The equation of state of the ionic Hubbard model on the stub chain

Spin-½ electrons move on an infinite one-dimensional lattice with sites A, B and C in each cell. Each cell's bonds, with the far end's cell offset in brackets, are of two types:
  α (backbone): A–B, B–A(1), with t = 1
  β (stubs): A–C, with t = 0.7
Coordination numbers are 3 for A, 2 for B, and 1 for C.

  H = −Σ_bonds t T_ij + Σ_sites [U d_i + ε n_i],

with T_ij = Σ_σ (c†_iσ c_jσ + h.c.), n_i = n_i↑ + n_i↓ and d_i = n_i↑ n_i↓. Here U = 6; ε = 1 on A; ε = −1 on B and C. Let e(n) be the ground-state energy per site at n electrons per site. What do bounds on it prove about the chemical potential, the charge gap at n = 1 and phase separation?

Bounds are rounded outwards (lower ones down, upper ones up), the lines' intercepts down and the exact e(2) in the safe direction. Percentages come from the printed numbers.

Lower bounds come from Anderson's argument. In a symmetry-averaged state equivalent terms have equal means, so one cell of H − μ Σ n_i has the same mean as any cluster operator h with the same total coefficient for each type of term. That mean is at least the lowest level of h over all particle numbers. The coefficients are optimized on the sites B0 A1 B1 C1, and then on B0 A1 B1 A2 B2 C2 A3 B3, there with T_ij and S_i·S_j allowed on further pairs (S_i the spin at i), in 8 s a point. Sites are named by position, so B1 is site B of cell 1. Upper bounds are from matrix-product states of bond dimension up to 56. The gap between the two is given relative to the energy that the upper bound gains over uncorrelated sites, filled at random so as to minimize just the on-site terms.

At n = 1, with sites numbered from 1 as listed, the coefficients on four sites, at μ = 4.23, round to
  h = −2(T_12 + T_23)/2 − 0.7 T_24 + 6 d_2 + 6(d_1 + d_3)/2 + 6 d_4 − 3.23 n_2 − 5.23(n_1 + n_3)/2 − 5.23 n_4.
With 0, 1, 2, … electrons the lowest levels are about 0.00, −5.53, −9.90, −12.95, −15.007, −15.008, −14.53, −12.95, −9.38. The proved minimum gives e ≥ [−15.0076 + 4.23 × 3]/3 ≥ −0.7726. A separate certificate, not shown, has less rounded coefficients, and its own minimum over all particle numbers gives −0.7724.

The table's other lower bounds, including all those on 8 sites, come from separate certificates that are not shown. Unless stated otherwise, what follows uses the better lower bound in each row. Each certificate holds at every density, as a line of slope μ below e(n).
n | lower bound, 4 sites | lower bound, 8 sites | upper bound | uncorrelated sites | gap | the better bound's line
1/6 | −0.3906 | −0.3757 | −0.3679 | −0.1667 | 3.9% | −0.0282 − 2.085n
1/3 | −0.6937 | −0.6671 | −0.6471 | −0.3333 | 6.4% | −0.1811 − 1.458n
1/2 | −0.9264 | −0.8742 | −0.8464 | −0.5000 | 8.0% | −0.3877 − 0.973n
2/3 | −1.0493 | −1.0000 | −0.9855 | −0.6667 | 4.5% | −0.7947 − 0.308n
5/6 | −0.9965 | −0.9427 | −0.9196 | −0.5000 | 5.5% | −1.7019 + 0.911n
1 | −0.7724 | −0.6986 | −0.6867 | −0.3333 | 3.4% | −3.6366 + 2.938n
4/3 | 0.7244 | 0.7848 | 0.8013 | 1.3333 | 3.1% | −5.7712 + 4.917n
5/3 | 2.6487 | 2.6887 | 2.6986 | 3.0000 | 3.3% | −8.9797 + 7.001n
11/6 | 3.9428 | 3.9590 | 3.9665 | 4.1667 | 3.7% | −10.7664 + 8.032n
Exactly, e(0) = 0 and e(2) = 16/3.

Since e is convex, its slopes on either side of n lie between those of any chords to a lower and a higher density. The best chords give:
  n = 1/6: μ ≥ (−0.3757 − 0)/(1/6) ≥ −2.26 and μ ≤ (−0.6471 + 0.3757)/(1/6) ≤ −1.62
  n = 1/3: μ ≥ (−0.6671 + 0.3679)/(1/6) ≥ −1.80 and μ ≤ (−0.8464 + 0.6671)/(1/6) ≤ −1.07
  n = 1/2: μ ≥ (−0.8742 + 0.6471)/(1/6) ≥ −1.37 and μ ≤ (−0.9855 + 0.8742)/(1/6) ≤ −0.66
  n = 2/3: μ ≥ (−1.0000 + 0.8464)/(1/6) ≥ −0.93 and μ ≤ (−0.9196 + 1.0000)/(1/6) ≤ 0.49
  n = 5/6: μ ≥ (−0.9427 + 0.9855)/(1/6) ≥ 0.25 and μ ≤ (−0.6867 + 0.9427)/(1/6) ≤ 1.54
  n = 1: μ ≥ (−0.6986 + 0.9196)/(1/6) ≥ 1.32 and μ ≤ (0.8013 + 0.6986)/(1/3) ≤ 4.50
  n = 4/3: μ ≥ (0.7848 + 0.6867)/(1/3) ≥ 4.41 and μ ≤ (2.6986 − 0.7848)/(1/3) ≤ 5.75
  n = 5/3: μ ≥ (2.6887 − 0.8013)/(1/3) ≥ 5.66 and μ ≤ (3.9665 − 2.6887)/(1/6) ≤ 7.67
  n = 11/6: μ ≥ (3.9590 − 2.6986)/(1/6) ≥ 7.56 and μ ≤ (5.3334 − 3.9590)/(1/6) ≤ 8.25
The charge gap at n = 1, the jump of the slope, is at most 4.50 − 1.32 = 3.18. Chords cannot show that it is positive.

If two densities coexist, e is linear between them. That rules out these pairs, and any that enclose them:
  0 and 1/3: mixed with weights 1/2 and 1/2, they have energy at least −0.3336, but e(1/6) ≤ −0.3679;
  1/6 and 1/2: mixed with weights 1/2 and 1/2, they have energy at least −0.6250, but e(1/3) ≤ −0.6471;
  1/3 and 2/3: mixed with weights 1/2 and 1/2, they have energy at least −0.8336, but e(1/2) ≤ −0.8464;
  1/2 and 5/6: mixed with weights 1/2 and 1/2, they have energy at least −0.9085, but e(2/3) ≤ −0.9855;
  2/3 and 1: mixed with weights 1/2 and 1/2, they have energy at least −0.8493, but e(5/6) ≤ −0.9196;
  5/6 and 4/3: mixed with weights 2/3 and 1/3, they have energy at least −0.3669, but e(1) ≤ −0.6867;
  1 and 5/3: mixed with weights 1/2 and 1/2, they have energy at least 0.9950, but e(4/3) ≤ 0.8013;
  4/3 and 11/6: mixed with weights 1/3 and 2/3, they have energy at least 2.9009, but e(5/3) ≤ 2.6986;
  5/3 and 2: mixed with weights 1/2 and 1/2, they have energy at least 4.0110, but e(11/6) ≤ 3.9665.

At a given μ the density minimizes e − μn. A line a + sn and a trial value Φ of e − μn then require a + (s − μ)n ≤ Φ.
  At μ = 0 the state with n = 2/3 reaches −0.9855, so n ≥ (−0.9855 + 0.7947)/(−0.308) ≥ 0.61 and n ≤ (−0.9855 + 1.7019)/0.911 ≤ 0.79.
  At μ = 2 the state with n = 1 reaches −2.6867, so n ≥ (−2.6867 + 1.7019)/(0.911 − 2) ≥ 0.90 and n ≤ (−2.6867 + 3.6366)/(2.938 − 2) ≤ 1.02.
  At μ = 4 the state with n = 1 reaches −4.6867, so n ≥ (−4.6867 + 3.6366)/(2.938 − 4) ≥ 0.98 and n ≤ (−4.6867 + 5.7712)/(4.917 − 4) ≤ 1.19.
  At μ = 6 the state with n = 5/3 reaches −7.3014, so n ≥ (−7.3014 + 5.7712)/(4.917 − 6) ≥ 1.41 and n ≤ (−7.3014 + 8.9797)/(7.001 − 6) ≤ 1.68.